Counting the levels of AlN¹⁹⁺ under −50/9 at R = 3

An electron in ℝ³ has H = −½Δ − 13/r_A − 7/r_B in atomic units, with A and B fixed 3 apart. How many states, not counting spin, lie below E = −50/9?

Intervals for energies are rounded outwards (lower ends down, upper ends up). The percentage comes from the printed numbers.

The united atom, of charge 20, has n < 6 there, or 1 + 4 + 9 + 16 + 25 = 55 states. The classical phase space holds 52.7. None of this is a proof.

With ξ = (r_A+r_B)/3, η = (r_B−r_A)/3 and axial angular momentum ±m, 2r_Ar_B(H + 50/9) splits into
X = −∂(ξ²−1)∂ + m²/(ξ²−1) + 25(ξ²−1) − 60ξ and Y = −∂(1−η²)∂ + m²/(1−η²) + 25(1−η²) − 18η.
Its positive prefactor keeps the number of negative directions, so each pair of eigenvalues with αᵢ + βⱼ < 0 is one level under −50/9, whose united-atom name has l = j+m and n = i+l+1. On Laguerre and Legendre series X and Y are diagonal plus squares. Dropping all squares gives αᵢ ≥ 10(2i+m+1) − m²/4 − 90 and βⱼ ≥ l(l+1) − 18. Keeping the squares among the first N and L coefficients raises these floors, and setting the other coefficients to zero gives ceilings. That brackets the number of levels at each m:
N | L | m=0 | m=1 | m=2 | m=3 | m≥4 | states | time
0 | 0 | 0–37 | 0–27 | 0–19 | 0–12 | 0–11 | 0–175 | 1 ms
2 | 3 | 6–32 | 6–23 | 4–15 | 2–9 | 0–2 | 30–130 | 10 ms
3 | 5 | 12–28 | 9–16 | 4–8 | 2 | 0 | 42–80 | 10 ms
4 | 7 | 15–22 | 10 | 5–6 | 2 | 0 | 49–58 | 20 ms
5 | 9 | 17–18 | 10 | 5 | 2 | 0 | 51–52 | 20 ms
6 | 12 | 17 | 10 | 5 | 2 | 0 | 51 | 30 ms

Here are the eigenvalues, each certified to a unit in its last place, and the last β with which each α has a negative sum. All of them grow with m, so the first empty m ends the list.
m = 0: α = −57.11, −44.70, −27.09, −5.73, 18.72, …; β = −7.23, 12.42, 24.30, 27.19, 35.10, 44.14, 55.72, 69.43, …. −57.11 pairs up to 55.72 (1sσ to 7iσ); −44.70 pairs up to 44.14 (2sσ to 7hσ); −27.09 pairs up to 24.30 (3sσ to 5dσ); −5.73 pairs up to −7.23 (4sσ).
m = 1: α = −52.7, −37.1, −17.4, 5.6, …; β = 3.6, 21.1, 29.8, 35.1, 44.5, 55.9, …. −52.7 pairs up to 44.5 (2pπ to 6hπ); −37.1 pairs up to 35.1 (3pπ to 6gπ); −17.4 pairs up to 3.6 (4pπ).
m = 2: α = −47.65, −29.41, −7.78, …; β = 14.59, 29.55, 37.02, 45.35, 56.63, …. −47.65 pairs up to 45.35 (3dδ to 6hδ); −29.41 pairs up to 14.59 (4dδ).
m = 3: α = −42.1, −21.7, …; β = 25.8, 38.5, 47.0, …. −42.1 pairs up to 38.5 (4fφ, 5gφ).
m = 4: α = −36.2, …; β = 37.3, …. No sum is negative.
That makes exactly 17 + 2×(10 + 5 + 2) = 51 states.

Compared with the united atom, 6hπ, 6hσ, 6hδ, 6gπ, 6gσ, 7hσ and 7iσ have sunk below −50/9 while 5sσ, 5pσ, 5pπ, 5dπ, 5dδ, 5fδ, 5fφ and 5gγ have risen above −50/9. The last level in is 7hσ, in [−5.6322, −5.6321], and the first out is 6fσ, in [−5.5459, −5.5458]. Phase space was 3.3% too high.

At R = 1.5, X's last terms become 6.25(ξ²−1) − 30ξ, and Y's 6.25(1−η²) − 9η.
m = 0: α = −37.1, −29.2, −20.9, −9.3, 5.0, …; β = −3.3, 6.4, 10.8, 15.9, 23.6, 33.5, 45.4, …. −37.1 pairs up to 33.5 (1sσ to 6hσ); −29.2 pairs up to 23.6 (2sσ to 6gσ); −20.9 pairs up to 15.9 (3sσ to 6fσ); −9.3 pairs up to 6.4 (4sσ, 5pσ).
m = 1: α = −36.560, −26.884, −16.113, −2.945, 12.503, …; β = 2.643, 10.534, 16.098, 23.722, 33.538, 45.427, …. −36.560 pairs up to 33.538 (2pπ to 6hπ); −26.884 pairs up to 23.722 (3pπ to 6gπ); −16.113 pairs up to 16.098 (4pπ to 6fπ); −2.945 pairs up to 2.643 (5pπ).
m = 2: α = −35.44, −24.11, −11.53, 3.08, …; β = 8.95, 16.38, 24.02, 33.76, 45.60, …. −35.44 pairs up to 33.76 (3dδ to 6hδ); −24.11 pairs up to 24.02 (4dδ to 6gδ); −11.53 pairs up to 8.95 (5dδ).
m = 3: α = −33.91, −21.11, −6.99, …; β = 16.17, 24.44, 34.13, …. −33.91 pairs up to 24.44 (4fφ, 5gφ); −21.11 pairs up to 16.17 (5fφ).
m = 4: α = −32.1, −17.9, …; β = 24.8, 34.6, …. −32.1 pairs up to 24.8 (5gγ).
m = 5: α = −30.0, …; β = 35.2, …. No sum is negative.
That makes exactly 17 + 2×(13 + 8 + 3 + 1) = 67 states. From R = 3, the list gains 5gγ, 5fφ, 5fδ, 5dδ, 5dπ, 5pπ, 5pσ, 6gδ, 6fπ and 6fσ but loses 7iσ and 7hσ.

At R = 6, X's last terms become 100(ξ²−1) − 120ξ, and Y's 100(1−η²) − 36η.
m = 0: α = −105.8, −74.0, −37.2, 3.6, 47.9, …; β = −15.2, 24.4, 53.0, 59.6, 83.6, 88.9, 104.6, 113.4, …. −105.8 pairs up to 104.6 (1sσ to 7iσ); −74.0 pairs up to 59.6 (2sσ to 5fσ); −37.2 pairs up to 24.4 (3sσ, 4pσ); 3.6 pairs up to −15.2 (4sσ).
m = 1: α = −91.2, −56.7, −17.8, 24.8, …; β = 5.6, 43.1, 69.7, 75.7, 96.4, …. −91.2 pairs up to 75.7 (2pπ to 5gπ); −56.7 pairs up to 43.1 (3pπ, 4dπ); −17.8 pairs up to 5.6 (4pπ).
m = 2: α = −76.2, −39.3, 1.6, …; β = 26.5, 61.8, 86.1, …. −76.2 pairs up to 61.8 (3dδ, 4fδ); −39.3 pairs up to 26.5 (4dδ).
m = 3: α = −61.0, −21.9, …; β = 47.4, 80.4, …. −61.0 pairs up to 47.4 (4fφ).
m = 4: α = −45.6, …; β = 68.4, …. No sum is negative.
That makes exactly 14 + 2×(7 + 3 + 1) = 36 states. From R = 3, the list loses 5gφ, 5gδ, 5fπ, 5dσ, 6hδ, 6hπ, 6gπ, 6gσ and 7hσ.